Bound states of a network with five attractive vertices and three leads

The wires are AB, CD of length 1; BD, EH of length 2; AC, CE, CF, EF, FG, GH, GI of length 3. Half-infinite leads start at C and D (two of them). A continuous ψ has the energy ∫ψ′² + Σαψ(vertex)², with α = −2 at C, E, H and I; α = −1 at B; α = 0 at F and G; α = 1 at A and D. Count the levels λ = −κ² below the continuum, and bound them.

Bounds on λ and κ are rounded outwards (lower ones down, upper ones up), and for the supersolution κ coth κℓ is rounded down and κ/sinh κℓ up. Percentages and factors come from the printed bounds, and are rounded up.

For given vertex values, named after the vertices, the least energy is approached with ψ linear on the wires and nearly constant on the leads:

7A²/3 + B²/2 + 5D²/2 − 5E²/6 + F² + G² − 7H²/6 − 5I²/3 − 2AB − 2AC/3 − BD − 2CD − 2CE/3 − 2CF/3 − 2EF/3 − EH − 2FG/3 − 2GH/3 − 2GI/3
= −(5/3)(I + G/5)² + (7/3)(A − 3B/7 − C/7)² + (1/14)(B − 2C − 7D)² − (D + 2C)² + (11/3)(C − E/11 − F/11)² − (19/22)(E + 8F/19 + 11H/19)² + (64/57)(F − 19G/64 + 3H/16)² + (929/960)(G − 260H/929)² − (922/929)H².

With four negative squares, there are exactly four negative levels.

Cutting every wire at its midpoint lowers all levels, and forcing ψ = 0 at a vertex's neighbours raises the lowest. Either way, each attractive vertex is left at the centre of a star, whose κ solves one equation.

vertex | cut star | pinned star
B | κ[tanh(κ/2) + tanh(κ)] = 1, κ ≤ 0.888 | unbound: Σ1/ℓ = 3/2 ≥ 1
C | κ[1 + tanh(κ/2) + 3 tanh(3κ/2)] = 2, κ ≤ 0.588 | unbound: Σ1/ℓ = 2 ≥ 2
E | κ[tanh(κ) + 2 tanh(3κ/2)] = 2, κ ≤ 0.839 | κ[coth(2κ) + 2 coth(3κ)] = 2, κ ≥ 0.605
H | κ[tanh(κ) + tanh(3κ/2)] = 2, κ ≤ 1.142 | κ[coth(2κ) + coth(3κ)] = 2, κ ≥ 0.977
I | κ[tanh(3κ/2)] = 2, κ ≤ 2.01 | κ[coth(3κ)] = 2, κ ≥ 1.99

So −4.05 ≤ λ₁ ≤ −3.96.

For given vertex values, the least energy plus κ²∫ψ² is a quadratic form. Its matrix Q has the diagonal α + κ×(leads) + Σκ coth κℓ and the off-diagonals −κ/sinh κℓ. At κ = 2.01, (κ coth κℓ, κ/sinh κℓ) is (2.083, 0.549) for ℓ = 1; (2.011, 0.073) for ℓ = 2; (2.010, 0.010) for ℓ = 3. Rounded down and applied to (1, 1, 1, 1, 1, 1, 1, 1, 20), Q gives

A: 5.093×1 − 0.549×1 − 0.010×1 = 4.534
B: 3.094×1 − 0.549×1 − 0.073×1 = 2.472
C: 8.123×1 − 0.010×(1 + 1 + 1) − 0.549×1 = 7.544
D: 9.114×1 − 0.073×1 − 0.549×1 = 8.492
E: 4.031×1 − 0.010×(1 + 1) − 0.073×1 = 3.938
F: 6.030×1 − 0.010×(1 + 1 + 1) = 6
G: 6.030×1 − 0.010×(1 + 1 + 20) = 5.81
H: 2.021×1 − 0.073×1 − 0.010×1 = 1.938
I: 0.010×20 − 0.010×1 = 0.19

Such a positive vector with no negative row (a supersolution) makes Q positive semidefinite, so λ₁ ≥ −4.0401. In general Q has one negative pivot for each level below −κ². Take the pivots from A to I.

At κ = 2 they are 5.07, 3.02, 8.07, 9.04, 4.00, 6.00, 6.00, 2.00, 8.2×10⁻⁶, and at 1.999 the negative one is I's −0.00099, so −4.0000 ≤ λ₁ ≤ −3.9960.
At κ = 1.016 they are 3.34, 1.16, 3.40, 5.13, 1.09, 3.05, 3.06, 0.0014, −0.989, and at 1.015 the negative ones are H's −0.00079 and I's −0.97, so −1.0323 ≤ λ₂ ≤ −1.0302.
At κ = 0.544 they are 2.68, 0.442, 1.37, 2.71, −0.188, 2.10, 1.74, 0.00065, −2.07, and at 0.543 the negative ones are E's −0.19, H's −0.0091 and I's −1.4, so −0.2960 ≤ λ₃ ≤ −0.2948.
At κ = 0.313 they are 2.46, 0.202, 0.523, −0.857, −0.187, 1.74, 1.23, 0.032, −1.83, and at 0.312 the negative ones are D's −0.89, E's −0.20, H's −0.039 and I's −1.5, so −0.09797 ≤ λ₄ ≤ −0.09734.

Against those upper bounds, κ² of the deepest cut stars overstates the binding energies by at most 1.2%, 27%, a factor of 2.7 and a factor of 7.3, and the supersolution, with κ set just above the numerical ground state's, overstates the first by at most 1.2%.